Certified correlations of the spin-(3/2, ½) XXZ chain

Each cell n ∈ ℤ has spins aₙ and bₙ of lengths 3/2 and ½ (ħ = 1), and

H = Σₙ [aˣₙbˣₙ + aʸₙbʸₙ + bˣₙaˣₙ₊₁ + bʸₙaʸₙ₊₁ + 0.25 (aᶻₙbᶻₙ + bᶻₙaᶻₙ₊₁)].

Bound the mean of O = aˣₙaˣₙ₊₁ + aʸₙaʸₙ₊₁, averaged over n, in every ground state, and then other correlations.

Bounds, including those on probabilities, are rounded outwards (lower ones down, upper ones up). Widths and probabilities come from the printed bounds.

The spectrum of O runs from about −2.803 to about 2.803. A matrix-product state of bond dimension χ = 48 has energy at most U = −1.727 per cell. A ground state of H is a trial state for H + tΣₙO, so if that operator's energy is at least L(t), then t⟨O⟩ ≥ L(t) − U.

For t = 0.25, that operator is the sum of the translates of

K = aˣ₁bˣ₁ + aʸ₁bʸ₁ + bˣ₁aˣ₂ + bʸ₁aʸ₂ + 0.25 aᶻ₁bᶻ₁ + 0.25 bᶻ₁aᶻ₂ + 0.25 (aˣ₁aˣ₂ + aʸ₁aʸ₂).

The sectors of K begin at −1.319 for total Sᶻ = ±½, −1.318 for ±3/2, −1.198 for ±5/2 and 0.375 for ±7/2. So ⟨O⟩ ≥ (−1.319 + 1.727)/0.25 ≥ 1.632.

For t = −1, take

K = −0.1 (aˣ₁bˣ₁ + aʸ₁bʸ₁) + 1.1 (aˣ₂bˣ₂ + aʸ₂bʸ₂) + 1.1 (bˣ₁aˣ₂ + bʸ₁aʸ₂) − 0.1 (bˣ₂aˣ₃ + bʸ₂aʸ₃) + 0.5 aᶻ₁bᶻ₁ − 0.25 aᶻ₂bᶻ₂ − 0.2 bᶻ₁aᶻ₂ + 0.45 bᶻ₂aᶻ₃ − 0.5 (aˣ₁aˣ₂ + aʸ₁aʸ₂) − 0.5 (aˣ₂aˣ₃ + aʸ₂aʸ₃).

The lowest sectors of K begin at −4.184 for total Sᶻ = ±½, −3.968 for ±3/2 and −3.487 for ±5/2. So ⟨O⟩ ≤ (−4.184 + 1.727)/(−1) ≤ 2.457.

Averaged over translations, any state's density matrix on the consecutive sites a₁, b₁, a₂, b₂, a₃, b₃ (written a₁…b₃) has equal marginals on its first and last four spins. Minimizing the energy over all such matrices, at round values of t picked with hindsight from the optimization below, gives:

t | L(t) | ⟨O⟩
−2 | −6.641 | ≤ 2.457
−1 | −4.180 | ≤ 2.453
−0.5 | −2.959 | ≤ 2.464
0.1 | −1.5255 | ≥ 2.015
0.2 | −1.3218 | ≥ 2.026
0.5 | −1.624 | ≥ 0.206

With t optimized for each side, and shown rounded, the interval closes as follows. Each row rests on separate certificates, which are not printed. Widths are fractions of the operator's spectral range.

best cluster tried of each length, by L(0) | L(0) | best t (lower, upper) | ⟨O⟩ | width | time
a₁b₁a₂ | −1.796 | 0.1677, −2.416 | 1.990 to 2.662 | 12% | 0.08 s
a₁…b₂ | −1.796 | 0.1677, −2.41 | 1.990 to 2.662 | 12% | 0.1 s
a₁…a₃ | −1.758 | 0.155, −0.997 | 2.068 to 2.454 | 6.9% | 0.4 s
a₁…b₃ | −1.757 | 0.153, −1.08 | 2.071 to 2.453 | 6.8% | 1 s

Without any U, a₁…b₃ allows −2.537 to 2.537; with U = −1.49999 (χ = 1), 0.936 to 2.511; with U = −1.713 (χ = 2), 1.984 to 2.464.

The same method bounds other means. The last two columns, from the density matrix that gives L(0) and from the trial state, are uncertified.

operator | spectral range | proved on a₁…b₃ | width | at L(0) | trial state
aˣₙbˣₙ + aʸₙbʸₙ | 2 | −0.910 to −0.752 | 7.9% | −0.846 | −0.830
aᶻₙbᶻₙ | 1.5 | −0.197 to −0.060 | 9.1% | −0.130 | −0.133
(aᶻₙ)² | 2 | 0.438 to 0.825 | 19% | 0.610 | 0.653
aᶻₙaᶻₙ₊₁ | 4.5 | −0.299 to −0.031 | 6.0% | −0.175 | −0.102
aˣₙaˣₙ₊₁ + aʸₙaʸₙ₊₁ | 5.606 | 2.071 to 2.453 | 6.8% | 2.351 | 2.208
bᶻₙbᶻₙ₊₁ | 0.5 | −0.027 to 0.041 | 14% | 0.005 | 0.005
bˣₙbˣₙ₊₁ + bʸₙbʸₙ₊₁ | 1 | 0.174 to 0.262 | 8.8% | 0.222 | 0.212
aᶻₙbᶻₙ₊₁ | 1.5 | −0.064 to 0.070 | 8.9% | 0.001 | −0.0002
aˣₙbˣₙ₊₁ + aʸₙbʸₙ₊₁ | 2 | −0.789 to −0.549 | 12% | −0.693 | −0.622

These averages over n have consequences. The spins aₙ and bₙ are entangled for at least some n, as −0.752 < −0.75, the limit for separable states. The spin aₙ has z component ±3/2 with mean probability 9.4 to 28.8%. The signs of ⟨bᶻₙbᶻₙ₊₁⟩ and ⟨aᶻₙbᶻₙ₊₁⟩ stay open.